Exact dimer ground states of a spin-½ chain with one dimer per cell

Each cell n ∈ ℤ has spins aₙ and bₙ of length ½ (ħ = 1), in that order. With Tₙ = aₙ + bₙ,

H = D + λV, D = Σₙ 0.5 Tₙ², V = Σₙ [bₙ·Tₙ₊₁ + aₙ₊₂·Tₙ].

Singlets on these dimers have energy 0. Bracket the range −λ₋ ≤ λ ≤ λ₊ in which no state is lower.

Bounds are rounded outwards (lower ones down, upper ones up). Percentages come from the printed bounds.

If C is a spin, or a sum of spins, outside a dimer of total spin T, and has length at most ℓ, then −r T²/2 ≤ C·T ≤ ℓ T²/2, with r = 1 for ℓ = ½ and ℓ + 1 otherwise, the triplet being the worst case. H ≥ 0 as long as each dimer's term in D pays for its terms in λV.

For λ > 0, the terms of V, grouped by dimer, obey (bₙ₋₁ + aₙ₊₂)·Tₙ ≥ −2 Tₙ²/2, so λ₊ ≥ 1/2. H is also the sum of the translates of

0.05 T₁² + 0.35 T₂² + 0.1 T₃² + λ[0.5 b₁·T₂ + 0.5 b₂·T₃ + 0.2 a₃·T₁ + 0.8 a₄·T₂],

which on a₁…a₄ first turns negative at |λ| = 0.5465 for total spin ½, 0.6281 for 3/2 and 1.3924 for 5/2 (and no sooner for any other), so λ₊ ≥ 0.546.

Any state with ⟨λV⟩ < 0 wins once |λ| > ⟨D⟩/|⟨V⟩|. Trial states that gained little or nothing are left out. As a product state that repeats every cell, couple b₁ with a₂ to a singlet, so that ⟨b₁·a₂⟩ = −3/4. Per cell this has ⟨D⟩ = 3/4 and ⟨V⟩ = −3/4, so λ₊ ≤ 1. The best state of a finite run, with singlets elsewhere, gives λ₊ ≤ 0.8195 on a₁…b₄ (total spin 0), 0.7511 on a₁…b₅ (0) and 0.7166 on a₁…b₆ (0). The shares printed above for a₁…a₄ are rounded, so its optimized bound below is higher. Sharing each term among its copies in a cluster, equally or optimally, gives these lower bounds on λ₊:

best cluster tried of each length | equal shares | optimized | short of 0.7166 by | time
a₁…a₃ | 0.4999 | 0.4999 | 30% | 0.02 s
b₁…a₄ | 0.333 | 0.544 | 24% | 0.03 s
a₁…a₄ | 0.471 | 0.548 | 24% | 0.03 s
a₁…b₄ | 0.503 | 0.552 | 23% | 0.05 s
a₁…a₅ | 0.502 | 0.601 | 16% | 0.09 s
a₁…b₅ | 0.520 | 0.608 | 15% | 0.2 s
a₁…a₆ | 0.526 | 0.628 | 12% | 0.8 s
a₁…b₆ | 0.533 | 0.629 | 12% | 4 s

So 0.629 ≤ λ₊ ≤ 0.7166. The lower bound comes from the row a₁…b₆, and the upper from the finite run a₁…b₆, by separate certificates that are not printed.

For λ < 0, the terms of −V, grouped by dimer, obey −(bₙ₋₁ + aₙ₊₂)·Tₙ ≥ −Tₙ²/2, so λ₋ ≥ 1.

As a product state that repeats every cell, point a₁, b₁ up. Per cell this has ⟨D⟩ = 1 and ⟨V⟩ = 1, so λ₋ ≤ 1. So λ₋ = 1 exactly.